Moment hierarchy for the transverse-field Ising ferromagnet on the stacked honeycomb lattice, J = (−1, −1), h = 3.5

Spins 1/2 with Pauli matrices X, Y, Z sit on the infinite stacked honeycomb lattice (identical layers directly above each other). Its 3D cell has two sites (A1, A2), and A2(−1,0,0) is A2 shifted by (−1,0,0) cells. Each cell's five bonds form two symmetry classes:
class 1, J₁ = −1: A1–A2, A1–A2(−1,0,0), A1–A2(0,−1,0) (in a layer, making sheets)
class 2, J₂ = −1: A1–A1(0,0,1), A2–A2(0,0,1) (between layers, making chains)
H = Σ J ZᵢZⱼ − h Σ Xᵢ counts each bond once, with h = 3.5. Bound the ground-state energy per site, e.

Bounds and proved ranges are rounded outwards (lower ends down, upper ends up). Gaps and percentages come from the printed numbers.

Let z₁, z₂ be the means of ⟨ZZ⟩ over each class and x that of ⟨X⟩ over the sites. Then e = −1.5 z₁ − z₂ − 3.5 x. A site's X term anticommutes with its half of its bonds, of norm 2.5. Their squares add, so e ≥ −√(3.5² + 2.5²) ≥ −4.3012.

Any state bounds e from above. These repeat a unit along the given cell vectors, perhaps with commuting or disjoint gates on top, so that interval arithmetic can evaluate them on the infinite lattice.
optimized unit | repeated by | e ≤
two unentangled spins | (1,0,0) (0,1,0) (0,0,1) | −3.725 + 10⁻⁶
two spins with 5 commuting gates exp(−iθSᶻSᶻ), one a bond, in local axes | (1,0,0) (0,1,0) (0,0,1) | −3.7634
one 16-site cluster | (1,0,2) (1,0,−2) (1,−2,1) | −3.7477
one 16-site cluster joined by four 4-site gates | (1,0,2) (1,0,−2) (1,−2,1) | −3.7618

The matrix ⟨P†Q⟩ over any list of operators is positive semidefinite in every state. A ground state averaged over symmetries keeps its energy, so entries can be equated under translations and 24 point operations, and many vanish or coincide by spin symmetries and time reversal. Optimizing over the remaining entries, or moments, is a semidefinite program, whose dual certificate is verified in interval arithmetic. The list is centred on A1, with 1 included, and reach is the sum of an operator's sites' distances from the centre, in bonds. For example, with A1, A2, A1(0,0,1), A2(−1,0,0) as sites 0 to 3, the matrix's real part includes
P \ Q | Z₀ | Z₁ | Z₂ | Z₃ | iY₀
Z₀ | 1 | z₁ | z₂ | z₁ | x
Z₁ | z₁ | 1 | ⟨Z₁Z₂⟩ | ⟨Z₁Z₃⟩ | 0
Z₂ | z₂ | ⟨Z₁Z₂⟩ | 1 | ⟨Z₁Z₂⟩ | 0
Z₃ | z₁ | ⟨Z₁Z₃⟩ | ⟨Z₁Z₂⟩ | 1 | 0
iY₀ | x | 0 | 0 | 0 | 1

rung | operators added (how many) | moments | e ≥ | relative gap to −3.7634 | uncertified z₁, z₂, x | seconds
1 | X, Y, Z to reach 1 (18); H's own bond strings to reach 1 (5) | 20 | −3.9236 | 4.3% | 0.49, 0.49, 0.77 | <0.1
2 | X, Y, Z to reach 3 (147); H's own bond strings to reach 3 (25) | 183 | −3.8127 | 1.3% | 0.48, 0.48, 0.75 | 0.1
3 | other Pauli strings on bonds to reach 1 (40) | 332 | −3.7899 | 0.70% | 0.45, 0.45, 0.76 | 0.3
4 | products of spins two steps apart to reach 2 (216) | 1098 | −3.7825 | 0.51% | 0.45, 0.45, 0.76 | 2
5 | X, Y, Z to reach 5 (528); H's own bond strings to reach 7 (170) | 3453 | −3.7761 | 0.34% | 0.45, 0.45, 0.76 | 26
Three-spin products live on connected triples.

Starting from rung 4's −3.7825, each group of operators is either dropped or extended by one shell, and the extensions' gains were used to choose rung 5:
operators | e ≥ if dropped | next reach (how many) | moments | e ≥ if extended
X, Y, Z | −3.7982 | 4 (297) | 1726 | −3.7779
H's own bond strings | −3.7832 | 5 (75) | 1407 | −3.7825
other Pauli strings on bonds | −3.7879 | 3 (200) | 1949 | −3.7798
products of spins two steps apart | −3.7899 | not run | – | –
three-spin products | absent | 2 (270) | 1834 | −3.7804
Dropping X, Y, Z costs most, 0.0157 or 82% of that rung's gap. Of the extensions that were run, that of X, Y, Z gains most, 0.0046 or 24% of that rung's gap.

Rung 5 raises the −4.3012 found by hand to −3.7761, with a separate certificate that isn't printed. So −3.7761 ≤ e ≤ −3.7634, which is 0.0384 to 0.0511 below the unentangled state's −3.725. Quantum Monte Carlo on 864 sites at temperature 1/10 gives an uncertified −3.7682 ± 0.0010. Minimizing and maximizing a mean under rung 4 and e ≤ −3.7634 bounds it too.
symmetry-averaged mean | rung 5, uncertified | best trial state | proved range
z₁ | 0.449 | 0.462 | 0.299 to 0.575
z₂ | 0.451 | 0.462 | 0.298 to 0.577
x | 0.758 | 0.745 | 0.665 to 0.859
ZZ on A1–A2(0,0,1) (2 steps) | 0.411 | not run | 0.241 to 0.553
ZZ on A1–A1(1,0,0) (2 steps) | 0.403 | not run | 0.225 to 0.550
ZZ on A1–A2(1,−1,0) (3 steps) | 0.397 | not run | 0.205 to 0.553
ZZ on A1–A1(1,0,1) (3 steps) | 0.398 | not run | not run
ZZ on A1–A2(1,−1,1) (4 steps) | 0.395 | not run | not run

At other values of h, rung 4 and a state with commuting gates, its repeating unit and angles chosen afresh for each row, give these bounds, beside the rung's uncertified means:
h | e ≥ | e ≤ | relative gap | z₁ | z₂ | x | ZZ on A1–A2(0,0,1)
0.5 | −2.5251 | −2.5250 | 0.0040% | 0.99 | 0.99 | 0.10 | 0.99
1.5 | −2.7273 | −2.7262 | 0.040% | 0.91 | 0.91 | 0.31 | 0.91
2.5 | −3.1408 | −3.1348 | 0.19% | 0.73 | 0.73 | 0.52 | 0.72
4.5 | −4.6545 | −4.6337 | 0.45% | 0.15 | 0.16 | 0.95 | 0.08
5.5 | −5.6197 | −5.6107 | 0.16% | 0.10 | 0.10 | 0.97 | 0.03
7.5 | −7.5854 | −7.5821 | 0.044% | 0.07 | 0.07 | 0.99 | 0.01